Six pairs in 10 levels of a Dirac cone, with constant pairing

A grain has 10 twofold levels at ε₁, …, ε₁₀ = 0, 0.5, 1, 1.6, 2.4, 3.5, 6.5, 7.6, 8.4, 9. With b_i† creating a pair in level i and n_i = b_i†b_i = 0 or 1, H = Σ 2ε_i n_i − Σ G_ij b_i†b_j, where G_ij = 0.5 for all i and j. Bound the lowest energy E of 12 electrons that are all paired (210 states).

Bounds are rounded outwards (lower ones down, upper ones up). Gaps come from the printed numbers.

The best single filling of six levels gives E ≤ 18 − 3 = 15. Second-order perturbation theory lowers that by 0.5²/6 + 0.5²/8.2 + 0.5²/8.2 + 0.5²/9.8 + … (24 terms) ≈ 0.504, to 14.496, which the bounds below show to be over E. ⟨H⟩ is linear in the positive matrix P_ij = ⟨b_i†b_j⟩ of trace 6, and a single pair's energies are ≥ −1.61, 0.53, 1.63, 2.86, 4.46, …, so E ≥ 6·(−1.61) = −9.66. Yang's cap of 6·5/10 = 3 on P's eigenvalues gives E ≥ 3·(−1.61) + 3·0.53 ≥ −3.24.

Projected BCS gives E ≤ 14.243 and diagonalization gives E ≤ 14.228, a gain of 0.772 on the single filling, and gaps are shares of that. Minimizing ⟨H⟩ under more and more conditions that every state obeys (⪰ 0 marks a Gram matrix) gives lower bounds:
(1) P ⪰ 0, ⟨n_i⟩ ≤ 1 and Σ⟨n_i⟩ = 6 (55 moments, 30 ms): E ≥ −3.489, gap 2295%. This optimum has |P(1,2)| = 1.00, above √((1 − ⟨n₁⟩)(1 − ⟨n₂⟩)) = √((1 − 1.00)(1 − 1.00)), which (2) forbids.
(2) Holes, ⟨b_i b_j†⟩ ⪰ 0 (55 moments, 30 ms): E ≥ 14.189, gap 5.1%.
(3) Positive density matrices for all 45 sets of two levels (100 moments, 0.2 s): E ≥ 14.189, no gain to these digits.
(4) ⟨n_i n_j⟩ ⪰ 0 and Σ_j ⟨n_i n_j⟩ = 6⟨n_i⟩ (100 moments, 0.2 s): E ≥ 14.210, gap 2.3%.
(5) The 20 matrices ⟨m b_i†b_j + (1 − m) b_j b_i†⟩ ⪰ 0, with m = n_k or 1 − n_k and i, j ≠ k (100 moments, 0.2 s): E ≥ 14.210, no gain to these digits.
(6) Both halves of (5) separately, with Σ_(k≠i,j) ⟨n_k b_i†b_j⟩ = 5 P_ij for i ≠ j (460 moments, 0.4 s): E ≥ 14.215, gap 1.7%.
At (5), dropping (2) gives 14.181, (3) gives 14.189 and (4) gives 14.189.

Some of the moments at some of these optima (uncertified), beside the trial states':
optimum | (1) | (2) | (4) | (6) | projected BCS | diagonalization
⟨n₁⟩ | 1.00 | 0.99 | 0.99 | 0.99 | 0.99 | 0.99
⟨n₃⟩ | 1.00 | 0.99 | 0.99 | 0.99 | 0.99 | 0.99
⟨n₄⟩ | 1.00 | 0.98 | 0.98 | 0.98 | 0.98 | 0.98
⟨n₅⟩ | 1.00 | 0.97 | 0.98 | 0.98 | 0.98 | 0.98
⟨n₆⟩ | 0.69 | 0.95 | 0.96 | 0.96 | 0.97 | 0.96
⟨n₇⟩ | 0.12 | 0.05 | 0.05 | 0.05 | 0.04 | 0.05
⟨n₈⟩ | 0.08 | 0.03 | 0.03 | 0.03 | 0.03 | 0.03
⟨n₉⟩ | 0.06 | 0.02 | 0.02 | 0.02 | 0.02 | 0.02
⟨n₁₀⟩ | 0.05 | 0.02 | 0.02 | 0.02 | 0.02 | 0.02
P(6,1) | 0.83 | 0.02 | 0.02 | 0.02 | 0.02 | 0.02
P(6,5) | 0.83 | 0.03 | 0.03 | 0.03 | 0.03 | 0.03
P(6,7) | 0.28 | 0.14 | 0.15 | 0.14 | 0.12 | 0.13
P(6,8) | 0.23 | 0.11 | 0.10 | 0.10 | 0.09 | 0.09
P(6,10) | 0.19 | 0.08 | 0.07 | 0.07 | 0.07 | 0.07
P's top eigenvalue | 6.00 | 1.20 | 1.18 | 1.17 | 1.16 | 1.17

So E is 14.215 to 14.228, with the lower bound from step (6), whose own certificate isn't printed. Other sectors are bounded by separate runs of step (6) and of the trial states. With levels 6 and 7 blocked by single electrons (energy 3.5 + 6.5) and five pairs in the rest, the total is 18.163 to 18.165. Breaking that pair changes the energy by 3.935 to 3.950, against 3 without interaction. With levels 5 and 7 blocked by single electrons (energy 2.4 + 6.5) and five pairs in the rest, the total is 19.238 to 19.240. Breaking that pair changes the energy by 5.010 to 5.025, against 4.1 without interaction.